Rotating before bounding: a compass model on a pentagon

Each site has a spin ½ with Pauli matrices X, Y, Z, and a string is a product of these. Enclose the lowest eigenvalue E₀ of
  (a) H = X₁X₂ + Z₁Z₅ + 4Z₂Z₃ + 2X₃X₄ + 4Y₄Y₅
  (b) H = 3X₁X₂ + 4Z₁Z₅ + 4Y₂Y₃ + 3Z₃Z₄ + 4X₄X₅

Bounds, including intermediate ones, are rounded outwards (lower ones down, upper ones up). Percentages come from the rounded numbers as printed.

(a) A sum Σ aP of mutually anticommuting strings squares to Σ a², so it is at least −√(Σ a²). Splitting the terms into such groups,
  4Z₂Z₃ + 2X₃X₄ ≥ −√(16 + 4) = −2√5
  Z₁Z₅ + 4Y₄Y₅ ≥ −√(1 + 16) = −√17
  X₁X₂ ≥ −1
and E₀ ≥ −1 − 2√5 − √17 ≥ −9.5953.

A unitary U = exp(iθG/2) keeps the spectrum but changes this bound, so G and θ can be chosen to improve it. A string P that anticommutes with G becomes U†PU = cP + i·sPG, where c = cos θ and s = sin θ. G = X₁Y₂Z₃ with c = 0.96, s = −0.28 sends
  X₁X₂ → 0.96X₁X₂ + 0.28Z₂Z₃, Z₁Z₅ → 0.96Z₁Z₅ + 0.28Y₁Y₂Z₃Z₅, 4Z₂Z₃ → 3.84Z₂Z₃ − 1.12X₁X₂, 2X₃X₄ → 1.92X₃X₄ − 0.56X₁Y₂Y₃X₄
and gives H′ = −0.16X₁X₂ + 4.12Z₂Z₃ + 0.96Z₁Z₅ + 0.28Y₁Y₂Z₃Z₅ + 1.92X₃X₄ − 0.56X₁Y₂Y₃X₄ + 4Y₄Y₅.

Grouping again,
  −0.16X₁X₂ ≥ −0.16
  4.12Z₂Z₃ + 1.92X₃X₄ + 0.28Y₁Y₂Z₃Z₅ ≥ −4.555
  −0.56X₁Y₂Y₃X₄ + 0.96Z₁Z₅ + 4Y₄Y₅ ≥ −4.152
so E₀ ≥ −8.867.

For an upper bound, use the original H and start from the uniform mixture with Z₂Z₃ = Y₄Y₅ = −1. Apply U in turn for
  G = Z₂Y₃X₄, c₁ = 40/41, s₁ = −9/41
  G = Z₁Y₄X₅, c₂ = 40/41, s₂ = −9/41
  G = X₁Y₂Z₃, c₃ = 40/41, s₃ = −9/41
Only products of the fixed strings have nonzero means in the starting state, so ⟨X₁X₂⟩ = c₁s₃ = −360/1681, ⟨Z₁Z₅⟩ = c₁s₂c₃ = −14400/68921, ⟨Z₂Z₃⟩ = −c₁c₃ = −1600/1681, ⟨X₃X₄⟩ = s₁c₂c₃ = −14400/68921, ⟨Y₄Y₅⟩ = −c₁c₂ = −1600/1681. This gives ⟨H⟩ = −360/1681 − 14400/68921 + 4·(−1600/1681) + 2·(−14400/68921) + 4·(−1600/1681) ≤ −8.4554.

Hence −8.867 ≤ E₀ ≤ −8.4554, a gap of 4.9% of the trial energy's depth below the spectrum's mean (at 0). Numerically (uncertified) E₀ ≈ −8.5094, so the lower bound has 87% of the slack.

(b) Grouping the terms,
  4Y₂Y₃ + 3Z₃Z₄ ≥ −√(16 + 9) = −5
  4X₄X₅ + 4Z₁Z₅ ≥ −√(16 + 16) = −4√2
  3X₁X₂ ≥ −3
and E₀ ≥ −8 − 4√2 ≥ −13.6569.

G = Z₃Y₄X₅ with c = 0.6, s = −0.8 sends
  4Z₁Z₅ → 2.4Z₁Z₅ + 3.2Z₁Z₃Y₄Y₅, 4Y₂Y₃ → 2.4Y₂Y₃ + 3.2Y₂X₃Y₄X₅, 3Z₃Z₄ → 1.8Z₃Z₄ − 2.4X₄X₅, 4X₄X₅ → 2.4X₄X₅ + 3.2Z₃Z₄
and gives H′ = 3X₁X₂ + 2.4Z₁Z₅ + 3.2Z₁Z₃Y₄Y₅ + 2.4Y₂Y₃ + 3.2Y₂X₃Y₄X₅ + 5Z₃Z₄.

Grouping again,
  3X₁X₂ + 3.2Y₂X₃Y₄X₅ + 2.4Z₁Z₅ ≥ −5
  2.4Y₂Y₃ + 5Z₃Z₄ + 3.2Z₁Z₃Y₄Y₅ ≥ −6.404
so E₀ ≥ −11.404.

For an upper bound, use the original H and take these blocks side by side (unnormalized, with Z = 1 on ↑):
  2|↑↑↑⟩ − |↑↓↑⟩ + 2|↓↑↑⟩ + 3|↓↑↓⟩ − 6|↓↓↑⟩ + |↓↓↓⟩ on sites 1, 2 and 3, with ⟨Z₁⟩ = −9/11, ⟨Z₃⟩ = 7/11, ⟨X₁X₂⟩ = −28/55, ⟨Y₂Y₃⟩ = −8/11
  |↑↓⟩ − 3|↓↑⟩ on sites 4 and 5, with ⟨Z₄⟩ = −4/5, ⟨Z₅⟩ = 4/5, ⟨X₄X₅⟩ = −3/5
A term's mean is the product of its parts' means in the blocks. This gives ⟨H⟩ = 3·(−28/55) + 4·(−9/11)·(4/5) + 4·(−8/11) + 3·(7/11)·(−4/5) + 4·(−3/5) = −604/55 ≤ −10.9818.

Hence −11.404 ≤ E₀ ≤ −10.9818, a gap of 3.8% of the trial energy's depth below the spectrum's mean (at 0). Numerically E₀ ≈ −11.1966, so the upper bound has 51% of the slack.